Bound states of a waveguide junction with three leads

· ← A · ↑ ·
· · B C D ·
· E F G H I
J K L · · ·
↓ · · · · ·

The lettered columns are 3, 1, 3, 2, 3 and 1 wide, and the rows, from the top, 3, 2, 1 and 3 high. Each arrow continues its row or column to infinity. With hard walls, bound the eigenvalues λₙ of −∇² below the continuum.

Bounds are rounded outwards (lower ones down, upper ones up). Gaps and binding energies come from the printed numbers.

The leads are 3 wide, so the continuum's edge is π²/9 = 1.096623. Hersch's method gives each shared border its own number p, and adds p∫ψ² over that border to the energy on one side and −p∫ψ² on the other, which changes nothing in total. Each piece then separates into intervals with these Robin coefficients at their ends (∞ at walls), and λ₁ is at least the lowest piece's level. The table gives each interval's two coefficients and its ground state, with rounded constants and coordinates measured within the piece, and adds up the exact levels, each rounded down.

piece | x ends: ground state | y ends: ground state | level ≥
A | (0.69, ∞): sin(0.768(3−x)) | (−0.3, ∞): sin(0.181(3−y)) | 0.589 + 0.032 = 0.621
B | (∞, 0.6): sin(0.749x) | (−0.1, 0.3): cos(0.248y + 0.38) | 0.560 + 0.061 = 0.621
C | (−0.6, 0.3): cosh(0.635(2−x) + 0.51) | (0.5, ∞): sin(1.01(2−y)) | −0.404 + 1.028 = 0.624
D | (−0.3, ∞): sin(0.181(3−x)) | (0.7, 0.69): cos(0.748y − 0.75) | 0.032 + 0.560 = 0.592
E | (∞, −0.9): sin(0.542x) | (−0.8, ∞): sin(0.759(1−y)) | 0.294 + 0.576 = 0.870
F | (0.9, 0.8): cos(0.624x − 0.96) | (0.1, 0.1): cos(0.444y − 0.22) | 0.389 + 0.196 = 0.585
G | (−0.8, 0.5): cosh(0.815(2−x) + 0.71) | (∞, −0.5): sin(1.17y) | −0.664 + 1.358 = 0.694
H | (−0.5, 3): sinh(0.454(3−x) + 0.15) | (∞, −0.7): sin(0.921y) | −0.206 + 0.847 = 0.641
I | (−3, ∞): sinh(2.98(1−x)) | (∞, ∞): sin(πy) | −8.909 + 9.869 = 0.960
J | (∞, −0.3): sin(0.181x) | (0.69, ∞): sin(0.768(3−y)) | 0.032 + 0.589 = 0.621
K | (0.3, −0.2): sin(0.197x + 0.58) | (∞, 0.8): sin(0.788y) | 0.038 + 0.620 = 0.658
L | (0.2, ∞): sin(0.627(3−x)) | (∞, −0.1): sin(0.451y) | 0.392 + 0.203 = 0.595

The leads at A, D and J, with p = −0.69, have π²/9 − 0.69² ≥ 0.620. So λ₁ ≥ 0.585.

Cutting off a lead 1.5 widths down with a Robin wall of coefficient κ leaves a tail that costs at least its threshold minus κ². So λₙ is at least the smaller of that and the cut region's n-th level, which finite elements bound by Lehmann–Goerisch. The same functions, with tails that decay at the rate κ, give upper bounds. Binding is the edge minus the upper bound.

n | κ | lower | upper | binding/edge | gap/binding
1 | 0.5956 | 0.741700 | 0.741720 | 32.4% | 0.0056%
2 | 0.3708 | 0.959004 | 0.959063 | 12.5% | 0.043%
3 | 0.2171 | 1.04944 | 1.04947 | 4.30% | 0.064%

Neumann cuts 0.5 widths down the leads leave level 4 at or above 1.101, so exactly three levels lie below the edge. The maps give the trial probabilities in percent (uncertified), with the sign of ψ, or ± where both signs matter.

n = 1, with 2% in the leads:
 ·  ·  6  ·  ·  ·
 ·  · 25  5  1  ·
 ·  1 18  1 <1 <1
 5  8 28  ·  ·  ·

n = 2, with 16% in the leads:
  ·   · −14   ·   ·   ·
  ·   · −11  −6  −6   ·
  ·  <1  ±1  −1  −1  <1
+22 +10 +12   ·   ·   ·

n = 3, with 43% in the leads:
  ·   · −11   ·   ·   ·
  ·   ·  −2  +6 +33   ·
  ·  <1  <1  +1  +3  <1
 +1  <1  <1   ·   ·   ·